Where are the electrons of Po¹⁶⁺?

The polonium ion Po¹⁶⁺ has 68 electrons and a fixed nucleus, with H = Σᵢ(−½∇ᵢ² − 84/rᵢ) + W (continuum, nonrelativistic, atomic units), where W sums 1/rᵢⱼ over 2278 pairs. Let n count the electrons within R of the nucleus. Bound ⟨n⟩ in an exact ground state, of energy E, for R = 0.024, 0.083, 0.22, 0.69 and 1.2 bohr.

Bounds are rounded outwards (lower ones down, upper ones up). The gap and percentages come from the printed numbers.

The Hartree–Fock determinant [Xe] 4f¹⁴ ¹S gives E ≤ −20594. So for any number t, a lower bound L on H + tn gives, in the ground state, t⟨n⟩ ≥ L − E ≥ L + 20594. Smearing the 68 electrons to Gaussians of width s lowers their repulsion, and their difference from a screening charge (charges q shaped like exp(−r²/a²)) has a positive Coulomb energy. Dropping that square gives Onsager's inequality W ≥ Σᵢu(rᵢ) − D, with u(r) = maxₛ[Σq erf(r/√(a² + s²))/r − 1/(√(2π)s)] and D = ΣΣqq′/√(π(a² + a′²)). That leaves independent electrons, whose lowest levels we add up. At t = 0, (q, a) = (3.4, 0.024), (13.1, 0.085), (28.2, 0.25), (22.9, 0.54) gives D ≤ 7238.80 (the unrounded sum of self-energies near 192, 805, 1269, 387 and cross terms near 569, 431, 163, 1579, 619, 1225). At a few radii, with one term for each Gaussian and the smeared electron's self-energy last, adding the terms as rounded:

r | best s | u(r) | screened charge 84 − ru
0.01 | 0.013 | 135 + 171 + 127 + 48 − 31 = 450 | 79.5
0.03 | 0.017 | 96 + 164 + 126 + 48 − 23 = 411 | 71.7
0.1 | 0.037 | 34.0 + 114.3 + 119.6 + 47.2 − 10.8 = 304.3 | 53.6
0.3 | 0.087 | 11.3 + 43.6 + 83.8 + 42.9 − 4.6 = 177.0 | 30.9
1 | 0.34 | 3.40 + 13.10 + 28.18 + 22.29 − 1.17 = 65.80 | 18.2

Lower bounds on the filled levels of −½∇² − 84/r + u are 1s² −3093.35, 2s² −539.82, 2p⁶ −522.53, 3s² −141.59, 3p⁶ −132.98, 3d¹⁰ −116.49, 4s² −42.74, 4p⁶ −38.81, 4d¹⁰ −31.41, 4f¹⁴ −21.25, 5s² −17.07, 5p⁶ −15.53, so E ≥ −13704.74 − 7238.80 ≥ −20944. That gap, 350 or 1.7% of the upper bound's size, gets divided by t, so t can't be small, while a large t distorts the atom.

The term tn is a barrier of radius R for t > 0, which bounds the count from below, and a well for t < 0, which bounds it from above. The screening is refitted each time. The table has the best t tried from a round series, and, if that gives information, a smaller and a larger one.

R | t | L | count
0.024 | 700 | −19602 | ≥ 1.4
0.024 | 1500 | −18231 | ≥ 1.5
0.024 | 3000 | −16231 | ≥ 1.4
0.024 | −700 | −22432 | ≤ 2.7
0.024 | −1500 | −24345 | ≤ 2.6
0.024 | −3000 | −28830 | ≤ 2.8
0.083 | 150 | −19501 | ≥ 7.2
0.083 | 300 | −18208 | ≥ 7.9
0.083 | 700 | −15718 | ≥ 6.9
0.083 | −150 | −22550 | ≤ 13.1
0.083 | −300 | −24355 | ≤ 12.6
0.083 | −700 | −30286 | ≤ 13.9
0.22 | 50 | −19604 | ≥ 19.8
0.22 | 100 | −18390 | ≥ 22.0
0.22 | 200 | −16554 | ≥ 20.2
0.22 | −50 | −22419 | ≤ 36.5
0.22 | −100 | −24084 | ≤ 34.9
0.22 | −200 | −27990 | ≤ 37.0
0.69 | 20 | −19788 | ≥ 40.3
0.69 | 50 | −18414 | ≥ 43.6
0.69 | 100 | −16829 | ≥ 37.6
0.69 | −700 | −68230 | ≤ 68.1 (no information)
1.2 | 15 | −19976 | ≥ 41.2
1.2 | 30 | −19121 | ≥ 49.1
1.2 | 70 | −17353 | ≥ 46.3
1.2 | −700 | −68531 | ≤ 68.5 (no information)

For the barrier of height 100 and radius 0.22, (q, a) = (2.9, 0.022), (10.1, 0.075), (28.5, 0.27), (26.2, 0.58) gives D ≤ 6268.90 and, per electron, the lower bounds 1s² −3033.27, 2s² −473.93, 2p⁶ −458.20, 3s² −102.33, 3p⁶ −90.45, 3d¹⁰ −66.16, 4s² −36.68, 4p⁶ −32.73, 4d¹⁰ −25.65, 4f¹⁴ −21.84, 5s² −15.66, 5p⁶ −14.18, so H + tn ≥ −12120.96 − 6268.90 ≥ −18390. Hence ⟨n⟩ ≥ (−18390 + 20594)/100 ≥ 22.0. Keeping the screening of t = 0 would give only 20.8.

For the well of depth 100 and radius 0.22, (q, a) = (3.7, 0.025), (13.8, 0.091), (33.1, 0.21), (17, 0.55) gives D ≤ 8542.58 and, per electron, the lower bounds 1s² −3150.82, 2s² −601.13, 2p⁶ −582.79, 3s² −193.32, 3p⁶ −187.50, 3d¹⁰ −176.03, 4s² −43.01, 4p⁶ −38.83, 4f¹⁴ −35.81, 4d¹⁰ −31.90, 5s² −17.24, 5p⁶ −15.71, so H + tn ≥ −15540.66 − 8542.58 ≥ −24084. Hence ⟨n⟩ ≤ (−24084 + 20594)/(−100) ≤ 34.9. Keeping the screening of t = 0 would give only 36.5.

Taking the best rows, and that the count lies between 0 and 68:

R | subshells with ⟨r⟩ < R | determinant's count | certified count | enclosed charge 84 − ⟨n⟩
0.024 | 1s | 2.0 | 1.5 to 2.6 | 81.4 to 82.5
0.083 | 1s 2s 2p | 10.0 | 7.9 to 12.6 | 71.4 to 76.1
0.22 | 1s 2s 2p 3s 3p 3d | 27.6 | 22.0 to 34.9 | 49.1 to 62.0
0.69 | 1s 2s 2p 3s 3p 3d 4s 4p 4d 4f | 60.0 | 43.6 to 68.0 | 16.0 to 40.4
1.2 | 1s 2s 2p 3s 3p 3d 4s 4p 4d 4f 5s 5p | 67.1 | 49.1 to 68.0 | 16.0 to 34.9

The intervals span 55%, 47%, 47%, 41% and 28% of the determinant's counts. On average at most 18.9 electrons lie beyond 1.2 bohr.